Sharing the field among bonds: the XYZ model in a field on a tree of six sites

Each site has a spin ½ with Pauli matrices X, Y, Z, and a string is a product of these. Enclose the lowest eigenvalue E₀ of
  (a) H = −5X₁X₂ − 2Y₁Y₂ + 2Z₁Z₂ + 2X₂X₃ − 2Y₂Y₃ + 2X₃X₄ + 2X₄X₅ + 2X₄X₆ − Z₁ − 2Z₂ − 8Z₃ − 8Z₄ − 2Z₅ − 2Z₆
  (b) H = −5X₁X₂ − 2Y₁Y₂ + 2Z₁Z₂ − 2X₂X₃ + Y₂Y₃ + 4X₃X₄ − 2Y₃Y₄ + 2Z₃Z₄ + 4X₄X₅ + Y₄Y₅ + 4X₄X₆ + Y₄Y₆ − Z₁ − 2Z₂ − 2Z₃ − 4Z₄ − 2Z₅ − 2Z₆
  (c) H = 3X₁X₂ + 2Z₁Z₂ − 3X₂X₃ − Y₂Y₃ − Z₂Z₃ + 3X₃X₄ − Z₃Z₄ − 3X₄X₅ − 2Y₄Y₅ − 3X₄X₆ − 2Y₄Y₆ − 2Z₁ − 2Z₂ − 2Z₃ − 3Z₄ − 3Z₅ − 3Z₆

Bounds are rounded outwards (lower ones down, upper ones up). Percentages come from the rounded numbers as printed.

(a) Giving each term its own lowest eigenvalue, E₀ ≥ −42. On one bond, ZZ = q = ±1 is conserved, so YY = −qXX and the second Z is q times the first. That leaves two anticommuting strings, so xXX + yYY + zZZ with fields −b and −b′ has the lowest level qz − √((x − qy)² + (b + qb′)²), listed below for q = 1 and then −1. Each site's field may be divided among its bonds so as to raise the total. Split H into the left sides of
  −5X₁X₂ − 2Y₁Y₂ + 2Z₁Z₂ − Z₁ − (5/2)Z₂ ≥ min(2 − √(3² + (7/2)²), −2 − √(7² + (3/2)²)) = −2 − √205/2
  2X₂X₃ − 2Y₂Y₃ + (1/2)Z₂ − 8Z₃ ≥ min(−√(4² + (15/2)²), −√(0² + (17/2)²)) = −17/2
  2X₃X₄ − 4Z₄ ≥ min(−√(2² + 4²), −√(2² + 4²)) = −2√5
  2X₄X₅ − 2Z₄ − 2Z₅ ≥ min(−√(2² + 4²), −√(2² + 0²)) = −2√5
  2X₄X₆ − 2Z₄ − 2Z₆ ≥ −2√5
So E₀ ≥ −21/2 − 6√5 − √205/2 ≥ −31.0754.

For an upper bound, take these blocks side by side (unnormalized, with Z = 1 on ↑):
  6|↑↓↑⟩ + 7|↓↑↑⟩ − |↓↓↓⟩ on sites 1, 2 and 3, with ⟨Z₁⟩ = ⟨X₂X₃⟩ = −7/43, ⟨Z₂⟩ = 6/43, ⟨X₃⟩ = 0, ⟨Z₃⟩ = ⟨X₁X₂⟩ = ⟨Y₁Y₂⟩ = 42/43, ⟨Z₁Z₂⟩ = −42/43, ⟨Y₂Y₃⟩ = 7/43
  7|↑↑↑⟩ − |↓↑↓⟩ − |↓↓↑⟩ on sites 4, 5 and 6, with ⟨X₄⟩ = 0, ⟨Z₄⟩ = 47/51, ⟨Z₅⟩ = ⟨Z₆⟩ = 49/51, ⟨X₄X₅⟩ = ⟨X₄X₆⟩ = −14/51
A term's mean is the product of its parts' means in the blocks. This gives ⟨H⟩ = −5·(42/43) − 2·(42/43) + 2·(−42/43) + 2·(−7/43) − 2·(7/43) + 2·(−14/51) + 2·(−14/51) + 7/43 − 2·(6/43) − 8·(42/43) − 8·(47/51) − 2·(49/51) − 2·(49/51) ≤ −29.6858.

Hence −31.0754 ≤ E₀ ≤ −29.6858, a gap of 4.7% of the trial energy's depth below the spectrum's mean (at 0). Numerically (uncertified) E₀ ≈ −29.9238, so the lower bound has 83% of the slack.

(b) Term by term, E₀ ≥ −43. Split H into the left sides of
  −5X₁X₂ − 2Y₁Y₂ + 2Z₁Z₂ − Z₁ − (5/2)Z₂ ≥ −2 − √205/2
  −2X₂X₃ + Y₂Y₃ + (1/2)Z₂ − (3/2)Z₃ ≥ min(−√(3² + 1²), −√(1² + 2²)) = −√10
  4X₃X₄ − 2Y₃Y₄ + 2Z₃Z₄ − (1/2)Z₃ ≥ min(2 − √(6² + (1/2)²), −2 − √(2² + (1/2)²)) = −2 − √17/2
  4X₄X₅ + Y₄Y₅ − 2Z₄ − 2Z₅ ≥ min(−√(3² + 4²), −√(5² + 0²)) = −5
  4X₄X₆ + Y₄Y₆ − 2Z₄ − 2Z₆ ≥ −5
So E₀ ≥ −14 − √10 − √17/2 − √205/2 ≥ −26.3828.

For an upper bound, take these blocks side by side:
  |↑↑⟩ − 4|↑↓⟩ − 5|↓↑⟩ + |↓↓⟩ on sites 1 and 2, with ⟨Z₁⟩ = −9/43, ⟨X₂⟩ = −18/43, ⟨Y₂⟩ = 0, ⟨Z₂⟩ = 9/43, ⟨X₁X₂⟩ = 42/43, ⟨Y₁Y₂⟩ = 38/43, ⟨Z₁Z₂⟩ = −39/43
  7|↑↑⟩ + 5|↑↓⟩ − 5|↓↑⟩ − 4|↓↓⟩ on sites 3 and 4, with ⟨X₃⟩ = −22/23, ⟨Y₃⟩ = ⟨Y₄⟩ = 0, ⟨Z₃⟩ = ⟨Z₄⟩ = 33/115, ⟨X₄⟩ = 22/23, ⟨X₃X₄⟩ = −106/115, ⟨Y₃Y₄⟩ = 6/115, ⟨Z₃Z₄⟩ = 3/23
  3|↑⟩ − 2|↓⟩ on site 5, with ⟨X₅⟩ = −12/13, ⟨Y₅⟩ = 0, ⟨Z₅⟩ = 5/13
  3|↑⟩ − 2|↓⟩ on site 6, with ⟨X₆⟩ = −12/13, ⟨Y₆⟩ = 0, ⟨Z₆⟩ = 5/13
This gives ⟨H⟩ = −5·(42/43) − 2·(38/43) + 2·(−39/43) − 2·(−18/43)·(−22/23) + 4·(−106/115) − 2·(6/115) + 2·(3/23) + 4·(22/23)·(−12/13) + 4·(22/23)·(−12/13) + 9/43 − 2·(9/43) − 2·(33/115) − 4·(33/115) − 2·(5/13) − 2·(5/13) ≤ −23.3294.

Hence −26.3828 ≤ E₀ ≤ −23.3294, a gap of 13% of the trial energy's depth below the spectrum's mean (at 0). Numerically E₀ ≈ −23.5266, so the lower bound has 94% of the slack.

(c) Term by term, E₀ ≥ −39. Split H into the left sides of
  3X₁X₂ + 2Z₁Z₂ − 2Z₁ − 2Z₂ ≥ min(2 − √(3² + 4²), −2 − √(3² + 0²)) = −5
  −3X₂X₃ − Y₂Y₃ − Z₂Z₃ − (1/2)Z₃ ≥ min(−1 − √(2² + (1/2)²), 1 − √(4² + (1/2)²)) = −1 − √17/2
  3X₃X₄ − Z₃Z₄ − (3/2)Z₃ + Z₄ ≥ min(−1 − √(3² + (1/2)²), 1 − √(3² + (5/2)²)) = −1 − √37/2
  −3X₄X₅ − 2Y₄Y₅ − 2Z₄ − 3Z₅ ≥ min(−√(1² + 5²), −√(5² + 1²)) = −√26
  −3X₄X₆ − 2Y₄Y₆ − 2Z₄ − 3Z₆ ≥ −√26
So E₀ ≥ −7 − √17/2 − 2√26 − √37/2 ≥ −22.3010.

For an upper bound, take these blocks side by side:
  5|↑↑↑⟩ + 4|↑↑↓⟩ + 6|↑↓↑⟩ + 4|↑↓↓⟩ − 6|↓↑↑⟩ − 3|↓↑↓⟩ − 2|↓↓↑⟩ − 2|↓↓↓⟩ on sites 1, 2 and 3, with ⟨Z₁⟩ = 20/73, ⟨Z₂⟩ = 13/73, ⟨X₃⟩ = 66/73, ⟨Z₃⟩ = 28/73, ⟨X₁X₂⟩ = −66/73, ⟨Z₁Z₂⟩ = −24/73, ⟨X₂X₃⟩ = 62/73, ⟨Y₂Y₃⟩ = −2/73, ⟨Z₂Z₃⟩ = 8/73
  6|↑↑↑⟩ − 3|↑↑↓⟩ − 3|↑↓↑⟩ + |↑↓↓⟩ − 5|↓↑↑⟩ + |↓↑↓⟩ + |↓↓↑⟩ on sites 4, 5 and 6, with ⟨X₄⟩ = −36/41, ⟨Z₄⟩ = 14/41, ⟨Z₅⟩ = ⟨Z₆⟩ = 30/41, ⟨X₄X₅⟩ = ⟨X₄X₆⟩ = 22/41, ⟨Y₄Y₅⟩ = ⟨Y₄Y₆⟩ = 10/41
This gives ⟨H⟩ = 3·(−66/73) + 2·(−24/73) − 3·(62/73) + 2/73 − 8/73 + 3·(66/73)·(−36/41) − (28/73)·(14/41) − 3·(22/41) − 2·(10/41) − 3·(22/41) − 2·(10/41) − 2·(20/73) − 2·(13/73) − 2·(28/73) − 3·(14/41) − 3·(30/41) − 3·(30/41) ≤ −19.7935.

Hence −22.3010 ≤ E₀ ≤ −19.7935, a gap of 13% of the trial energy's depth below the spectrum's mean (at 0). Numerically E₀ ≈ −20.0656, so the lower bound has 89% of the slack.